Raising a lower bound one Pauli string at a time: three C–H σ bonds and one C–N σ bond of nitrosomethane with its C–H6 bond stretched to 2.20 Å

Nitrosomethane (CH₃NO, SMILES CN=O), with its C–H6 bond stretched from 1.09 to 2.20 Å. Bond lengths in Å: C–N 1.44; C–H4, C–H5 1.09. We keep 8 electrons in 8 delocalized RHF/6-31G* orbitals, named by their main parts, and freeze the other 16. Filled in the mean field: 1 = σ(C–N) + σ(C–H4) + σ(C–H5), 2 = σ(C–N) − σ(C–H4) − σ(C–H5), 3 = σ(C–H4) − σ(C–H5), 4 = σ(C–H6). Empty: 5 = σ*(C–H6), 6 = σ*(C–N) − σ*(C–H4) − σ*(C–H5), 7 = σ*(C–H4) − σ*(C–H5), 8 = σ*(C–N) + σ*(C–H4) + σ*(C–H5).

We keep only the states in which each of the orbital pairs (1, 8), (2, 6), (3, 7) and (4, 5) holds one up and one down electron. Each electron is then a qubit, which is 0 in the first orbital of its pair and 1 in the second. Qubits 1, 2, 3 and 4 are the pairs' up electrons, and 5, 6, 7 and 8 their down electrons. Leaving out states can only raise the energy, so a lower bound for these qubits is not one for the whole active space. In Pauli strings, with rounded coefficients in millihartree and without its constant or any very small terms, H is defined as the average of this sum and its image under the exchange of qubits 1 ↔ 5, 2 ↔ 6, 3 ↔ 7 and 4 ↔ 8:
5 X1 − 1177 Z1 + 66 X2 − 810 Z2 + 29 X3 − 776 Z3 + 25 X4 − 202 Z4 − 6 X1X2 + 12 X1Z2 − 57 Y1Y2 − 27 Z1X2 − 61 Z1Z2 + 3 X1X3 + 15 X1Z3 − 47 Y1Y3 − 45 Z1Z3 + 53 X1X4 − 11 X1Z4 − 2 Y1Y4 − 2 Z1Z4 + 81 X1X5 − 4 X1Z5 + 26 Z1Z5 + 130 X1X6 − 5 X1Z6 − 12 Z1X6 − 10 Z1Z6 + 112 X1X7 + 60 Z1X7 + 69 X1X8 − 11 X1Z8 + 16 Z1X8 − 3 Z1Z8 + 31 X2X3 + 2 X2Z3 − 7 Y2Y3 − 15 Z2X3 − 12 Z2Z3 + 60 X2X4 − 8 X2Z4 − 5 Z2X4 + 107 X2X6 − 5 X2Z6 + 11 Z2Z6 + 93 X2X7 − 5 X2Z7 − 37 Z2X7 + 8 Z2Z7 + 68 X2X8 − 11 X2Z8 − 11 Z2X8 + 5 Z2Z8 + 65 X3X4 − 12 X3Z4 + 115 X3X7 − 7 X3Z7 + 8 Z3Z7 + 77 X3X8 − 19 X3Z8 − 8 Z3X8 + 3 Z3Z8 + 162 X4X8 − 16 X4Z8 + 7 Z4Z8

E₀ is the lowest eigenvalue of this H. Its energy is linear in the moments, the expectation values of Pauli strings. As H is real, we can take the state to be real, so that strings with an odd number of Y's have moment zero. We also average the state over the exchange, so that a string and its image have the same moment. Minimizing ⟨H⟩ over all values of the moments that meet a chosen set of necessary conditions is a semidefinite program, and gives a lower bound (the moment or sum-of-squares hierarchy, or bootstrap).

The conditions that we impose are:
- Box bounds: every moment is within ±1.
- The square O†O has ⟨O†O⟩ ≥ 0 for every real combination O of the operators in a chosen basis, so that their moment matrix ⟨A†B⟩ is positive semidefinite. The basis can hold 1 and any string on one or two qubits, times i if it has an odd number of Y's. Products follow from X² = Y² = Z² = 1, XY = iZ, YZ = iX and ZX = iY. A moment enters the program when it first appears in H or in a condition, so a larger basis can bring new unknowns. So we test a candidate on the known part of its matrix, leaving out the operators whose products with it are new moments.

This H is small enough to diagonalize, so we do that first. To make a trial state, we take the main kets of the exact lowest state, and optimize and round their amplitudes. This trial state, which we don't normalize, gives an upper bound. Its kets give the qubits in order, with Z = 1 on 0 and Z = −1 on 1.
ψ = 200|00000000⟩ − 69|00010001⟩ − 14|00100010⟩ − 12|01000100⟩ − 6|10001000⟩ − 6|01001000⟩ − 6|00101000⟩ − 6|10000100⟩ − 6|10000010⟩ − 5|00100100⟩ − 5|01000010⟩ + 5|00110011⟩ − 4|00010010⟩ − 4|00100001⟩ + 4|01010101⟩ − 3|00011000⟩ − 3|00010100⟩ − 3|10000001⟩ − 3|01000001⟩ − 2|01010000⟩ − 2|00110000⟩ + 2|10011001⟩ + 2|01011001⟩ + 2|00111001⟩ − 2|00000101⟩ + 2|10010101⟩ + 2|00110101⟩ − 2|00000011⟩ + 2|10010011⟩ + 2|01010011⟩ + |01100110⟩ + |00110001⟩
Its energy is U ≈ −3117.214, and its correlation energy, counted from its first ket, is 87. By the gap we mean U minus the lower bound, and by a gain or loss a rise or fall of the lower bound. We also use E₀ to judge our progress and decide when to stop.

We start with these operators in the basis:
Basis: 1, Z1, X2, Z2, Z3, Z4, Z5, X6, Z6, Z7, Z8, Y1Y2, Z1Z2, Y1Y3, Z1Z3, X1X4, X1X5, X1X6, X1X7, Z1X7, X1X8, X2X3, X2X4, X2X5, X2X6, X2X7, Z2X7, X2X8, X3X4, X3X5, X3Z5, X3X6, X3Z6, X3X7, X3X8, X4X5, X4X6, X4X7, X4X8, Y5Y6, Z5Z6, Y5Y7, Z5Z7, X5X8, X6X7, X6X8, X7X8
The bound is then −3277.6.

At each step we look for single operators or small groups that would rule out the current minimizer, and shortlist them, mainly by cheap estimates that use ψ. We try each candidate by solving again, and keep the one that raises the bound most per operator. Those that we show or work through are picked afterwards: the winner, and a sample that favours large gains and violations. Choices are made before rounding, and ties or very near ties are broken arbitrarily. Gains, losses and computed bounds follow from the rounded gaps, so a very small gain or loss shows as zero. Moments, matrix entries, weights and other diagnostics are each rounded from unrounded values, so they can disagree in the last digits, or show as zero when small. Numbers are computed in floating point unless they are called proved. Proved bounds are rounded outwards, and the windows between them come from the printed numbers, as do percentages. By the minimizer we mean the optimal moments, taken near their analytic centre if they aren't unique.

In tables, O combines the new operators, and perhaps some already in the basis, so that its square has a negative average at the minimizer.

Steps 1 to 3, showing only what we keep:
step | gap | add | O | ⟨O†O⟩ | in ψ | gain
1 | 160.4 | X2Z8 | X2Z8 − 0.7 X2 − 0.7 X2X4 − 0.7 X2X5 | −2.1 | 1.3 | 59.7
2 | 100.7 | Z1X3 | Z1X3 − 0.6 Z1Z2 − 0.6 X3X5 − 0.6 X3Z6 | −1.6 | 0.85 | 38.3
3 | 62.4 | X5 | X5 − 0.9 Z2 + 0.9 Z6 − 0.6 Z4 | −1.9 | 1.4 | 16.1

The dual solution is a certificate: it writes ⟨H⟩ as the bound plus nonnegative terms, such as weighted squares. A term's slack is its value in ψ, so the slacks add up to the gap and show where the bound, or ψ, falls short. In a tight certificate, an operator's square can therefore have a large weight only if the operator nearly annihilates ψ. A certificate's split into squares isn't unique, so squares that we quote in different places can come from different splits. If a square averages to −v at the minimizer, forcing it up to zero should raise the bound by about kv²/2, where k is its stiffness. A new operator often gains more than that, since it allows other squares too. One extra solve gives the stiffness of every square: 1/k = gᵀ(∇²Φ)⁻¹g, where g is the gradient of that average with respect to the independent moments, and Φ = −μ Σ log det is the interior-point solver's barrier, summed over the blocks and scalar inequalities, at the central path's point with μ = gap/200. These estimates can be a poor guide, so we leave them out at steps where box bounds account for much of the gap.

Step 4. The gap is 46.3. We try 30 candidates, and show 10.
Terms with most slack, taking at most one from each block: the square of X2Z8 − 0.78 X2 + 0.6 Z2 − 0.47 X2X3 + … with weight 20 has 17; 8.0(1 − ⟨Z3X8⟩) has 8.
The off-diagonal moments that lower the minimizer's energy most, relative to ψ, are ⟨X4X8⟩ = −0.68 (−0.61 in ψ; coefficient 162 in ⟨H⟩, counting every term with this moment), ⟨Z3X8⟩ = 1 (0.00 in ψ; coefficient −8 in ⟨H⟩), ⟨X3Z8⟩ = 0.40 (0.00 in ψ; coefficient −19 in ⟨H⟩) and ⟨Y2Y3⟩ = 0.94 (0.01 in ψ; coefficient −7 in ⟨H⟩).
add | lowest eigenvector of the enlarged matrix | eigenvalue −v | eigenvector's square in ψ | k | kv²/2 | gain
iX1Y4 | 0.7 Z1 + 0.6 iX1Y4 + 0.3 X1X4 + 0.1 X1X8 + … | −0.70 | 0.11 | 29 | 7.1 | 2.1
iY1X4 | 0.6 Z4 + 0.6 iY1X4 + 0.4 X1X4 − 0.1 X1X8 + … | −0.81 | 0.18 | 20 | 6.6 | 2.3
iY1Z8 | 0.9 Z1 − 0.4 iY1Z8 − 0.1 Z6 − 0.1 Z7 + … | −0.22 | 0.17 | 150 | 3.6 | 4.3
iX2Y3 | 0.7 Z2 + 0.6 iX2Y3 + 0.4 X2X3 − 0.1 X2Z8 + … | −0.76 | 0.069 | 85 | 25 | 11.7
Y2Y3 | 0.6 Y2Y3 + 0.4 X2X3 + 0.1 Z2 − 0.7 + … | −0.69 | 0.063 | 110 | 26 | 11.6
X4Z5, X4Z7 | 0.5 X4Z5 − 0.5 Z5Z7 − 0.5 X4Z7 + 0.5 + … | −1.1 | 0.04 | 11 | 6.7 | 8.9
X5Z7 | 0.7 X5Z7 − 0.5 X4X5 − 0.5 X5 + 0.2 X2 + … | −0.51 | 0.34 | 62 | 8.1 | 7.8
iX5Y8 | 0.7 Z5 + 0.6 iX5Y8 + 0.3 X5X8 + 0.09 X4X5 + … | −0.71 | 0.11 | 29 | 7.3 | 2.2
iY5X8 | 0.6 Z8 + 0.6 iY5X8 + 0.4 X5X8 − 0.1 X4X5 + … | −0.78 | 0.15 | 21 | 6.4 | 2.3
iX6Y7 | 0.7 Z6 + 0.6 iX6Y7 + 0.4 X6X7 − 0.07 Z7 + … | −0.75 | 0.069 | 75 | 21 | 6.9
We keep iX2Y3. To see why iX2Y3 and X2X3 go together, note that iX2Y3|00000000⟩ = −X2X3|00000000⟩. So this ket of ψ is annihilated by iX2Y3 + X2X3. Its square averages to 0.027 in ψ, against 1.0 for iX2Y3 alone. The new certificate has iX2Y3 in the square of X2X3 + 0.99 iX2Y3 − 0.3 X2Z8 − 0.29 + …, with weight 31.

Step 5. The gap is 34.6. We try 29 candidates, and show 6.
Terms with most slack: the square of X2Z8 + 0.81 Z2 − 0.79 X2 − 0.65 X2X3 + … with weight 15 has 12; 8.0(1 − ⟨Z3X8⟩) has 8.
Off the diagonal, the energy is lowered most by ⟨Z3X8⟩ = 1 (0.00 in ψ; coefficient −8 in ⟨H⟩), ⟨X4X8⟩ = −0.66 (−0.61 in ψ; coefficient 162 in ⟨H⟩), ⟨X1Z8⟩ = 0.59 (0.00 in ψ; coefficient −11 in ⟨H⟩) and ⟨X1Z4⟩ = 0.49 (0.00 in ψ; coefficient −11 in ⟨H⟩).
The minimizer has ⟨Z3X8⟩ = 1 (0.00 in ψ; coefficient −8 in ⟨H⟩), ⟨Z1Z3⟩ = 0.98 and ⟨Z1X8⟩ = −0.17. For O = Z5Z7 − 0.8 X4Z5 − 0.7,
⟨O†O⟩ = 2.13 − 1.6⟨Z3X8⟩ − 1.4⟨Z1Z3⟩ + 1.12⟨Z1X8⟩ = 2.13 − 1.60 − 1.37 − 0.19 = −1.03, against 0.76 in ψ.
Adding X4Z5 would bring in 19 new moments. It gains 8.5.
Other candidates:
add | O | ⟨O†O⟩ | in ψ | gain
iY3 | iY3 + 0.8 X3X8 + 0.7 Z1X3 | −1.0 | 0.76 | 6.0
X4 | Z7 − 0.8 X4 − 0.7 Z5 | −1.0 | 0.76 | 10.6
X8 | Z3 − 0.8 X8 − 0.7 Z1 | −1.0 | 0.76 | 10.6
Z1Z4 | Z1Z4 − 0.7 Z4 + 0.7 X1X4 | −0.81 | 0.57 | 3.2
Z3X4 | X4X8 − 0.7 Z3X4 + 0.5 Z3 − 0.4 X5 | −0.61 | 1.3 | 5.4
We keep X4. The new certificate has X4 in the square of Z5 − 0.82 Z8 − 0.63 Z7 + 0.41 X4 + 1.08 + …, with weight 15, and its cross terms with X4 supply all of the coefficient −8 of ⟨Z3X8⟩ in ⟨H⟩.

Step 6. The gap is 24.00. We try 29 candidates, and show 9.
Terms with most slack: the square of Z2 + 0.8 X2Z8 − 0.78 X2X3 − 0.75 iX2Y3 + … with weight 15 has 8; 2.0(1 − ⟨Y1Y4⟩) has 2.0.
(a) The minimizer has ⟨Y1Y4⟩ = 1 (0.01 in ψ; coefficient −2 in ⟨H⟩) and ⟨Z1⟩ = 0.99. For O = Z5 + Y5Y8 − 1.4,
⟨O†O⟩ = 3.96 − 2.8⟨Z1⟩ − 2.8⟨Y1Y4⟩ = 3.96 − 2.77 − 2.80 = −1.61, against 1.1 in ψ.
Adding Y5Y8 would bring in 32 new moments, and give the enlarged matrix the lowest eigenvalue −0.65, whose eigenvector's square has stiffness 57, which suggests a gain of 12. It gains 2.20.
(b) The minimizer has ⟨Z4Z8⟩ = 0.97 and ⟨X1X4Z8⟩ = −0.03. For O = Z8 + iY5X8 − 0.6 Z4 + 0.6 X5X8,
⟨O†O⟩ = 2.72 − 2⟨Y1Y4⟩ − 1.2⟨Z4Z8⟩ − 1.2⟨Z1⟩ − 0.72⟨X1X4Z8⟩ = 2.72 − 2.00 − 1.16 − 1.19 + 0.02 = −1.61, against 0.31 in ψ.
Adding iY5X8 would bring in the new moments ⟨Y1Y4X6⟩ and ⟨Y1X4X6Y7⟩, and give eigenvalue −0.82 and stiffness 34, so we expect 11. It gains 8.61.
Gains from other candidates: X8 → 2.09; iY1X4 → 3.40; Z3X8 → 0.73; X4Z5 → 6.08; Z4X5 → 7.19; iX5Y8 → 6.53; Z5Z8 → 5.95.
We keep iY5X8. Note that iY5X8|00000000⟩ = −X5X8|00000000⟩. So this ket of ψ is annihilated by iY5X8 + X5X8. Its square averages to 0.011 in ψ, against 1.0 for iY5X8 alone. The new certificate has iY5X8 in the square of X5X8 + 0.99 iY5X8 + 0.07 X1X8 + 0.06 X3X8 + …, with weight 147.

Step 7. The gap is 15.39. We try 29 candidates, and show 10.
Off the diagonal, the energy is lowered most by ⟨X3Z4⟩ = 0.58 (0.00 in ψ; coefficient −12 in ⟨H⟩), ⟨X4X8⟩ = −0.644 (−0.614 in ψ; coefficient 162 in ⟨H⟩) and ⟨X4Z8⟩ = 0.20 (0.00 in ψ; coefficient −16 in ⟨H⟩).
The minimizer has ⟨Y1X2Y3⟩ = −0.36 (0.00 in ψ; coefficient 0 in ⟨H⟩), ⟨Z1⟩ = 0.99, ⟨Z3⟩ = 0.99 and ⟨X1X2X3⟩ = −0.12. For O = iY1 + iX2Y3 + 0.9 X1 + 0.9 X2X3,
⟨O†O⟩ = 3.62 + 2⟨Y1X2Y3⟩ − 1.8⟨Z1⟩ − 1.8⟨Z3⟩ + 1.62⟨X1X2X3⟩ = 3.62 − 0.72 − 1.78 − 1.78 − 0.19 = −0.85, against 0.055 in ψ.
Adding X1 and iY1 would bring in the new moments ⟨X1X2Z8⟩ and ⟨Y1X4Y5⟩, and give eigenvalue −0.41 and stiffness 5.2, so we expect 0.44. They gain 3.12, and separately they gain 0.29 and 0.34.
Other candidates:
add | eigenvector | −v | in ψ | k | kv²/2 | gain
X3 | 0.7 X3 − 0.5 Z4 − 0.2 X3Z5 − 0.2 X3Z6 + … | −0.64 | 0.14 | 9.2 | 1.9 | 4.72
X7 | 0.6 X7 − 0.5 Z8 − 0.3 Z1X7 − 0.2 Z2X7 + … | −0.63 | 0.17 | 10 | 2.0 | 4.71
iY1X3 | 0.7 Y1Y3 − 0.5 iY1X3 − 0.2 Z1X7 − 0.2 X4X6 + … | −0.41 | 0.22 | 1.7 | 0.14 | 1.32
Z1X4, iX3Y4 | 0.6 X4 + 0.5 iX3Y4 − 0.5 Z1X4 + 0.3 X3X4 + … | −0.40 | 0.13 | 11 | 0.88 | 2.97
X1Z8, iY1Z8 | 0.6 X1Z8 + 0.5 iY1Z8 − 0.4 X1X7 − 0.2 X2X7 + … | −0.35 | 0.27 | 11 | 0.67 | 2.43
X2Z4 | 0.6 X2Z4 − 0.5 X2X3 − 0.5 X2Z8 − 0.3 iX2Y3 + … | −0.43 | 0.11 | 120 | 11 | 4.09
iX2Y7 | 0.6 X2X7 + 0.5 iX2Y7 − 0.4 iY5X8 − 0.4 X2Z8 + … | −0.36 | 0.10 | 5.7 | 0.37 | 4.03
iY2Z8 | 0.6 X2Z8 + 0.6 iY2Z8 + 0.3 Y5Y6 − 0.3 X2X7 + … | −0.44 | 0.32 | 7.0 | 0.68 | 1.98
X7Z8 | 0.6 X7Z8 + 0.2 Z1 − 0.2 Z1X7 − 0.7 + … | −0.45 | 0.15 | 6.6 | 0.67 | 4.12
We keep X3. Note that X3|00000000⟩ = Z1X3|00000000⟩. So this ket of ψ is annihilated by X3 − Z1X3. Its square averages to 0.011 in ψ, against 1.0 for X3 alone. The new certificate has X3 in the square of X3 − 0.72 Z3 − 0.44 Z1X3 + 0.82 + …, with weight 23.

Step 8. The gap is 10.67. We try 29 candidates, and show 13.
(a) The minimizer has ⟨Y1Y2X6⟩ = −0.52 (0.00 in ψ; coefficient 0 in ⟨H⟩) and ⟨Z1Z2⟩ = 0.98. For O = X2 + 0.9 iZ1Y2 + 0.5 Y5Y6,
⟨O†O⟩ = 2.06 − 1.8⟨Z1Z2⟩ + ⟨Y1Y2X6⟩ = 2.06 − 1.76 − 0.52 = −0.22, against 0.29 in ψ.
Adding iZ1Y2 would bring in the new moments ⟨X1Y2Y3⟩ and ⟨Z1Y2Y5X8⟩, and give eigenvalue −0.45 and stiffness 1.7, so we expect 0.17. It gains 1.97.
(b) The minimizer has ⟨Y1Y3X6⟩ = −0.45 (0.00 in ψ; coefficient 0 in ⟨H⟩), ⟨Z2⟩ = 0.99 and ⟨Y2Y3⟩ = 0.01. For O = X2 + 0.8 iY2 + 0.4 Y5Y6 + 0.4 Y5Y7,
⟨O†O⟩ = 1.96 − 1.6⟨Z2⟩ + 0.8⟨Y1Y2X6⟩ + 0.8⟨Y1Y3X6⟩ + 0.32⟨Y2Y3⟩ = 1.96 − 1.58 − 0.42 − 0.36 + 0.00 = −0.40, against 0.38 in ψ.
Adding iY2 would bring in the new moment ⟨Y1X4Y6⟩, and give eigenvalue −0.43 and stiffness 3.9, so we expect 0.36. It gains 2.09.
Gains from other candidates: iY6 → 1.99; X1X3 → 1.44; iZ1Y3 → 1.07; Y2Y3 → 1.23; iY2Z3 → 1.73; X2Z4 → 0.63; Y2Y7 → 0.15; Y3Y6 → 1.04; iZ3Y6 → 1.48; Z4X8 → 1.78; iY6Z7 → 1.59.
We keep iY2. Note that iY2|00000000⟩ = −X2|00000000⟩. So this ket of ψ is annihilated by iY2 + X2. Its square averages to 0.021 in ψ, against 1.0 for iY2 alone. The new certificate has iY2 in the square of X2 + 0.95 iY2 − 0.4 Z1Z2 + 1.01 + …, with weight 27, and its cross terms with iY2 supply −20 of the coefficient −27 of ⟨Z1X2⟩ in ⟨H⟩.

Step 9. The gap is 8.58. We try 29 candidates, and show 7.
Terms with most slack: the square of X5X8 + 0.97 iY5X8 + 0.86 Z8 − 0.83 + … with weight 25 has 2.8.
Off the diagonal, the energy is lowered most by ⟨X4Z8⟩ = 0.24 (0.00 in ψ; coefficient −16 in ⟨H⟩), ⟨X4X8⟩ = −0.629 (−0.614 in ψ; coefficient 162 in ⟨H⟩) and ⟨X1Z8⟩ = 0.16 (0.00 in ψ; coefficient −11 in ⟨H⟩).
add | eigenvector | −v | in ψ | k | kv²/2 | gain
iY3 | 0.6 iY3 − 0.4 X7X8 − 0.4 X4X7 + 0.2 X3 + … | −0.38 | 0.23 | 4.2 | 0.30 | 0.95
iY4 | 0.5 X4X8 − 0.5 Z8 + 0.4 iY4 + 0.4 X4 + … | −0.13 | 0.14 | 52 | 0.44 | 1.48
iY7 | 0.6 iY7 − 0.4 X3X4 + 0.4 Z1X7 − 0.4 X3X8 + … | −0.32 | 0.19 | 5.6 | 0.29 | 0.86
iZ1Y3 | 0.6 iZ1Y3 − 0.4 X7X8 − 0.4 X4X7 + 0.2 Z1X3 + … | −0.38 | 0.23 | 4.1 | 0.30 | 0.82
iZ2Y3 | 0.6 iZ2Y3 − 0.4 X7X8 − 0.4 X4X7 + 0.4 X3 + … | −0.31 | 0.20 | 6.5 | 0.31 | 0.69
X3Z7 | 0.6 X3Z7 + 0.4 X7X8 + 0.4 X4X7 − 0.2 X3 + … | −0.36 | 0.21 | 3.8 | 0.25 | 0.38
Z4X8 | 0.4 X5X8 − 0.4 Z8 − 0.2 Z4X8 + 0.6 + … | −0.056 | 0.073 | 280 | 0.44 | 1.93
We keep Z4X8.

Step 10. The gap is 6.65. We try 31 candidates, and show 10.
add | eigenvector | −v | in ψ | k | kv²/2 | gain
X1, iY1 | 0.6 X1 + 0.4 iY1 − 0.3 X3Z6 + 0.3 Y5Y6 + … | −0.29 | 0.24 | 2.5 | 0.11 | 2.26
iY3 | 0.6 iY3 − 0.4 X4X7 − 0.4 X7X8 + 0.2 X3Z5 + … | −0.41 | 0.23 | 5.8 | 0.49 | 1.16
iY4 | 0.5 X4 + 0.5 iY4 + 0.4 Z4X8 − 0.3 Y5Y6 + … | −0.31 | 0.27 | 1.1 | 0.05 | 1.32
X1X3 | 0.6 Y1Y3 + 0.6 X1X3 − 0.3 Z6 − 0.2 Z5 + … | −0.37 | 0.11 | 2.3 | 0.16 | 1.29
iZ1Y3 | 0.7 iZ1Y3 − 0.4 X7X8 − 0.4 X4X7 + 0.2 Z1X3 + … | −0.46 | 0.23 | 4.0 | 0.42 | 1.04
iZ1Y7 | 0.6 iZ1Y7 + 0.4 Z1X7 − 0.4 X3X8 − 0.4 X3X4 + … | −0.36 | 0.20 | 10 | 0.65 | 0.97
X2Z7 | 0.6 X2Z7 − 0.5 X2X3 − 0.5 iX2Y3 − 0.3 X2 + … | −0.030 | 0.030 | 500 | 0.23 | 0.42
iY3Z7 | 0.6 iY3Z7 − 0.4 Z4 + 0.3 Z8 + 0.3 X3 + … | −0.091 | 0.025 | 150 | 0.62 | 0.85
iY4X7 | 0.7 X4X7 + 0.5 X7X8 + 0.4 iY4X7 − 0.1 X3Z5 + … | −0.22 | 0.23 | 10 | 0.24 | 0.65
iZ5Y7 | 0.6 iZ5Y7 + 0.4 Z2X7 + 0.4 Z1X7 − 0.3 X3X4 + … | −0.45 | 0.17 | 3.3 | 0.33 | 0.99
We keep iY4. Note that iY4|00000000⟩ = −X4|00000000⟩. So this ket of ψ is annihilated by iY4 + X4. Its square averages to 0.43 in ψ, against 1.0 for iY4 alone. The new certificate has iY4 in the square of iY4 + 0.77 X4 + 0.6 Z4X8 + 0.89 + …, with weight 60, and its cross terms with iY4 supply 72 of the coefficient 162 of ⟨X4X8⟩ in ⟨H⟩.

Step 11. The gap is 5.33. We try 29 candidates, and show 10.
(a) The minimizer has ⟨Z1X3X4X7⟩ = 0.39 (0.00 in ψ; coefficient 0 in ⟨H⟩), ⟨X3X4X7Z8⟩ = −0.48 (0.00 in ψ; coefficient 0 in ⟨H⟩), ⟨X3X4X7⟩ = 0.39 (0.00 in ψ; coefficient 0 in ⟨H⟩), ⟨Z1Z8⟩ = 0.78 and ⟨Z1X4X8⟩ = −0.61. For O = Z5X8 − 0.8 X3X7 − 0.8 Z4X8 + 0.7 X4,
⟨O†O⟩ = 2.77 − 1.6⟨Z1X3X4X7⟩ − 1.6⟨Z1Z8⟩ + 1.4⟨Z1X4X8⟩ + 1.28⟨X3X4X7Z8⟩ − 1.12⟨X3X4X7⟩ = 2.77 − 0.62 − 1.25 − 0.85 − 0.61 − 0.44 = −1.00, against 0.66 in ψ.
Adding Z5X8 would bring in 15 new moments, and give eigenvalue −0.50 and stiffness 3.0, so we expect 0.38. It gains 0.66.
(b) The minimizer has ⟨Y1Y2Y5Y6⟩ = −0.69 (0.01 in ψ; coefficient 0 in ⟨H⟩) and ⟨Z2⟩ = 0.99. For O = Y1Y2 − 0.8 iY1X2 + 0.6 Y5Y6,
⟨O†O⟩ = 2 − 1.6⟨Z2⟩ + 1.2⟨Y1Y2Y5Y6⟩ = 2.00 − 1.58 − 0.83 = −0.41, against 0.42 in ψ.
Adding iY1X2 would bring in the new moments ⟨X1X2Z3⟩, ⟨Y1X2Y4⟩ and ⟨Y1X2Y5X8⟩, and give eigenvalue −0.42 and stiffness 1.3, so we expect 0.11. It gains 1.27.
Gains from other candidates: iY3 → 0.80; X1X3 → 1.16; iZ1Y3 → 0.69; iZ1Y7 → 0.63; iZ2Y7 → 0.56; iY3Z7 → 0.53; X3Z8 → 0.53; Z6X8 → 0.64.
We keep iY1X2. The new certificate has iY1X2 in the square of Y1Y2 − 0.99 iY1X2 + 0.97 Z1Z2 − 1.54 + …, with weight 11.

Step 12. The gap is 4.06. We try 30 candidates, and show 8.
Terms with most slack: the square of iY4 + 0.79 Z7 + 0.76 X4 + 0.74 Z6 + … with weight 40 has 0.8.
Off the diagonal, the energy is lowered most by ⟨X3X8⟩ = −0.046 (−0.029 in ψ; coefficient 77 in ⟨H⟩), ⟨Y1Y3⟩ = 0.028 (0.008 in ψ; coefficient −47 in ⟨H⟩), ⟨X1X6⟩ = −0.065 (−0.059 in ψ; coefficient 130 in ⟨H⟩) and ⟨X1Z3⟩ = −0.05 (0.00 in ψ; coefficient 15 in ⟨H⟩).
add | eigenvector | −v | in ψ | k | kv²/2 | gain
X8 | 0.6 X8 − 0.5 Z4X8 − 0.4 X3X7 + 0.4 X4 + … | −0.44 | 0.27 | 3.6 | 0.35 | 0.80
X8, Z2X8, iY3X7 | 0.6 X3X7 + 0.5 Z4X8 − 0.4 X4 + 0.3 iY3X7 + … | −0.66 | 0.063 | 4.2 | 0.91 | 1.06
X1X3 | 0.6 Y1Y3 + 0.5 X1X3 + 0.3 X4 + 0.2 X5 + … | −0.23 | 0.14 | 2.4 | 0.06 | 0.99
iZ1Y3 | 0.7 iZ1Y3 − 0.4 X7X8 − 0.4 X4X7 + 0.2 X3Z6 + … | −0.48 | 0.23 | 3.7 | 0.43 | 0.74
iZ2Y3 | 0.6 iZ2Y3 − 0.4 X7X8 − 0.4 X4X7 + 0.4 X3 + … | −0.34 | 0.19 | 10 | 0.58 | 0.59
X3Z4 | 0.6 X3Z4 + 0.6 X7X8 + 0.4 X4X7 − 0.2 X3Z5 + … | −0.50 | 0.43 | 2.9 | 0.36 | 0.42
iZ3Y7 | 0.5 Z1X7 + 0.5 iZ3Y7 − 0.3 Z1Z3 − 0.3 Z7 + … | −0.050 | 0.021 | 290 | 0.36 | 0.53
X3Z8 | 0.6 X3Z8 + 0.6 X4X7 + 0.4 X7X8 − 0.2 Z1X3 + … | −0.51 | 0.44 | 2.8 | 0.36 | 0.50
We keep X1X3.

Step 13. The gap is 3.07. We try 29 candidates, and show 13.
(a) The minimizer has ⟨X3X4X7⟩ = 0.33 (0.00 in ψ; coefficient 0 in ⟨H⟩), ⟨X3X4X7Z8⟩ = −0.43 (0.00 in ψ; coefficient 0 in ⟨H⟩), ⟨Z4⟩ = 0.78 and ⟨X4X8⟩ = −0.61. For O = X8 − 0.8 Z4X8 + 0.7 X4 − 0.7 X3X7,
⟨O†O⟩ = 2.62 − 1.6⟨Z4⟩ + 1.4⟨X4X8⟩ − 2.38⟨X3X4X7⟩ + 1.12⟨X3X4X7Z8⟩ = 2.62 − 1.25 − 0.85 − 0.79 − 0.48 = −0.75, against 0.50 in ψ.
Adding X8 would give eigenvalue −0.32 and stiffness 6.3, so we expect 0.32. It gains 0.72.
(b) The minimizer has ⟨Z2X3X7X8⟩ = 0.39 (0.00 in ψ; coefficient 0 in ⟨H⟩) and ⟨Z2Z3⟩ = 0.976. For O = X3Z6 − 0.9 X3Z7 − 0.4 X4X7,
⟨O†O⟩ = 1.97 − 1.8⟨Z2Z3⟩ − 0.8⟨Z2X3X7X8⟩ = 1.970 − 1.757 − 0.312 = −0.099, against 0.21 in ψ.
Adding X3Z7 would bring in 22 new moments, and give eigenvalue −0.33 and stiffness 8.0, so we expect 0.44. It gains 0.44.
Gains from other candidates: X1 and iY1 → 0.62; iY7 → 0.60; X8, Z2X8 and iY3X7 → 0.89; iZ1Y3 → 0.63; X2Z7 → 0.38; Z2X8 → 0.39; X3Z4 → 0.39; iY3Z7 → 0.43; X3Z8 → 0.37; iY4X7 → 0.53; iZ5Y7 → 0.51.
We keep X8.

Step 14. The gap is 2.345. We try 29 candidates, and show 9.
(a) The minimizer has ⟨Y1Y3X5X7⟩ = 0.40 (0.01 in ψ; coefficient 0 in ⟨H⟩), ⟨Z1Z3⟩ = 0.98 and ⟨X1X3X5X7⟩ = 0.13. For O = Y1Y3 + 0.9 X1X3 − 0.5 X5X7,
⟨O†O⟩ = 2.06 − 1.8⟨Z1Z3⟩ − ⟨Y1Y3X5X7⟩ − 0.9⟨X1X3X5X7⟩ = 2.06 − 1.76 − 0.40 − 0.12 = −0.22, against 0.28 in ψ.
Adding X5X7 would bring in the new moments ⟨X1X3Z4X6⟩ and ⟨X1X3X4Z8⟩, and give eigenvalue −0.28 and stiffness 0.28, so we expect 0.011. It gains 0.029. The new minimizer satisfies this square mainly by moving ⟨Y1Y3X5X7⟩ from 0.40 to −0.12.
(b) The minimizer has ⟨X1Z4⟩ = 0.042 (0.00 in ψ; coefficient −11 in ⟨H⟩), ⟨Z1Z3⟩ = 0.980, ⟨X1Z8⟩ = −0.006 and ⟨Z4Z8⟩ = 0.982. For O = Z4 + X5 − Z8 + 0.93 iY5Z7,
⟨O†O⟩ = 3.8649 + 2⟨X1Z8⟩ − 2⟨Z4Z8⟩ − 2⟨X1Z4⟩ − 1.86⟨Z1Z3⟩ = 3.8649 − 0.0120 − 1.9640 − 0.0840 − 1.8228 = −0.0179, against 0.048 in ψ.
Adding iY5Z7 would bring in 5 new moments, and give eigenvalue −0.025 and stiffness 500, so we expect 0.16. It gains 0.393.
Gains from other candidates: X1 and iY1 → 0.543; iY5 → 0.392; iY8 → 0.221; iX1Y3 → 0.097; iZ1Y3 → 0.237; iX1Y5 and iX3Y7 → 0.254; iZ3Y5 → 0.260.
We keep iY5Z7.

Step 15. The gap is 1.952. We try 29 candidates, and show 7.
Terms with most slack: the square of X5X8 + 0.99 iY5X8 − 0.29 iY4 + 0.42 + … with weight 176 has 0.44.
Off the diagonal, the energy is lowered most by ⟨Y1Y2⟩ = 0.020 (0.007 in ψ; coefficient −57 in ⟨H⟩), ⟨X3X8⟩ = −0.038 (−0.029 in ψ; coefficient 77 in ⟨H⟩), ⟨Y1Y3⟩ = 0.019 (0.008 in ψ; coefficient −47 in ⟨H⟩) and ⟨X1X4⟩ = 0.002 (0.011 in ψ; coefficient 53 in ⟨H⟩).
add | eigenvector | −v | in ψ | k | kv²/2 | gain
iX1Y3 | 0.6 iX1Y3 − 0.4 Y5Y7 − 0.4 Y1Y3 + 0.4 X1X3 + … | −0.27 | 0.24 | 0.13 | 0.005 | 0.064
iZ1Y7 | 0.6 iZ1Y7 + 0.4 Z1X7 + 0.3 X8 − 0.3 Z8 + … | −0.028 | 0.0068 | 460 | 0.18 | 0.235
iZ2Y7 | 0.6 iZ2Y7 + 0.5 Z2X7 + 0.3 X8 − 0.3 Z8 + … | −0.027 | 0.011 | 310 | 0.11 | 0.229
Z3X7 | 0.6 Z3X7 + 0.3 Z1Z3 − 0.3 Z1X7 + 0.3 Z3 + … | −0.037 | 0.025 | 120 | 0.082 | 0.137
iY4X8 | 0.6 iY4X8 + 0.5 X4X8 + 0.4 Z4 − 0.2 X3Z6 + … | −0.14 | 0.079 | 6.6 | 0.065 | 0.276
X5X7 | 0.6 X1X3 − 0.6 X5X7 − 0.4 Y5Y7 + 0.4 Y1Y3 + … | −0.37 | 0.024 | 0.22 | 0.015 | 0.019
iX5Y7 | 0.7 Y5Y7 − 0.6 iX5Y7 + 0.2 X2Z8 + 0.2 Y1Y3 + … | −0.24 | 0.22 | 0.19 | 0.005 | 0.032
We keep iY4X8.

With 15 operators added, the bound is −3118.890 and the gap is 1.676. We stop here to keep the program small.

The sum-of-squares certificate for the conditions that we chose, rounded to rational numbers and verified in exact arithmetic, proves E₀ ≥ −3118.891. These are some of its main squares:
weight | operator | slack
358 | X5X8 + 0.99 iY5X8 + 0.07 X1X8 + 0.07 X2X8 + … | 0.34
185 | Z5 − 0.15 Z3 + 0.11 Z7 − 1.07 + … | 0.19
171 | X2X3 + 0.99 iX2Y3 + 0.14 X2X7 + 0.06 X2 + … | 0.16
159 | Z2 + 0.19 Y1Y2 − 0.17 iY1X2 − 1.25 + … | 0.15
130 | Z3 − 0.16 X3X7 − 0.13 Z1 − 1.02 + … | 0.14
116 | Z6 + 0.16 Z7 − 0.14 Z1 − 0.86 + … | 0.09

With the trial state, we have proved −3118.891 ≤ E₀ ≤ −3117.214, a window of 1.677, or 1.9% of ψ's correlation energy. Our earlier diagonalization gave E₀ ≈ −3118.256, so the lower bound is off by 0.635 and the upper by 1.042.